Energy bounds for the spin-1 XX–Ising chain with random bonds

An infinite chain has spins Sₙ of length 1 (ħ = 1). A bond of type A adds SˣₙSˣₙ₊₁ + SʸₙSʸₙ₊₁ to H, and one of type B adds 0.5 SᶻₙSᶻₙ₊₁. Each site adds 0.5 (Sᶻₙ)². Each bond is independently A with probability 1/4. Bound the ground-state energy per site, e.

Bounds are rounded outwards (lower ones down, upper ones up). Gaps come from the printed bounds.

Share each term equally among the windows of three spins that hold it. H is the sum of the windows' operators, so e is at least the mean of their lowest levels.

bonds | frequency | operator | lowest level
AA | 1/16 | 0.5 (Sˣ₁Sˣ₂ + Sʸ₁Sʸ₂) + 0.5 (Sˣ₂Sˣ₃ + Sʸ₂Sʸ₃) + (1/6) (Sᶻ₁)² + (1/6) (Sᶻ₂)² + (1/6) (Sᶻ₃)² | −1.0184
AB | 3/16 | 0.5 (Sˣ₁Sˣ₂ + Sʸ₁Sʸ₂) + 0.25 Sᶻ₂Sᶻ₃ + (1/6) (Sᶻ₁)² + (1/6) (Sᶻ₂)² + (1/6) (Sᶻ₃)² | (1 − √19)/6 ≈ −0.5598
BA | 3/16 | 0.25 Sᶻ₁Sᶻ₂ + 0.5 (Sˣ₂Sˣ₃ + Sʸ₂Sʸ₃) + (1/6) (Sᶻ₁)² + (1/6) (Sᶻ₂)² + (1/6) (Sᶻ₃)² | (1 − √19)/6 ≈ −0.5598
BB | 9/16 | 0.25 Sᶻ₁Sᶻ₂ + 0.25 Sᶻ₂Sᶻ₃ + (1/6) (Sᶻ₁)² + (1/6) (Sᶻ₂)² + (1/6) (Sᶻ₃)² | 0

So e ≥ −0.2736.

From above, cut the chain into blocks in symmetrized ground states, so that cut bonds average to zero. For example, open blocks have ground energies −1.000 for A, 0.000 for B, −2.739 for AAA, −1.856 for AAB, −2.007 for ABA, −1.000 for ABB, −1.000 for BAB and 0.000 for BBB. Cuts chosen from left to right, each after seeing the bonds of the longest allowed block and the next bond, give e ≤ −0.19999 for blocks of up to 2 spins, −0.2392 for 4, −0.2415 for 6 and −0.2417 for 8.

In the optimized lower bounds below, each window may pass to the next any operator on their common spins, which can beat the shares printed above. A gap is the distance to −0.2417, as a fraction of that bound's depth below the infinite-temperature energy of 1/3.

spins | words | equal shares | gap | optimized | gap | time
3 | 4 | −0.2736 | 5.5% | −0.253 | 2.0% | 0.4 s
4 | 8 | −0.265 | 4.1% | −0.2432 | 0.26% | 1 s

Hence −0.2432 ≤ e ≤ −0.2417. The lower bound comes from the optimized windows of four spins in this table, by a separate certificate that is not printed.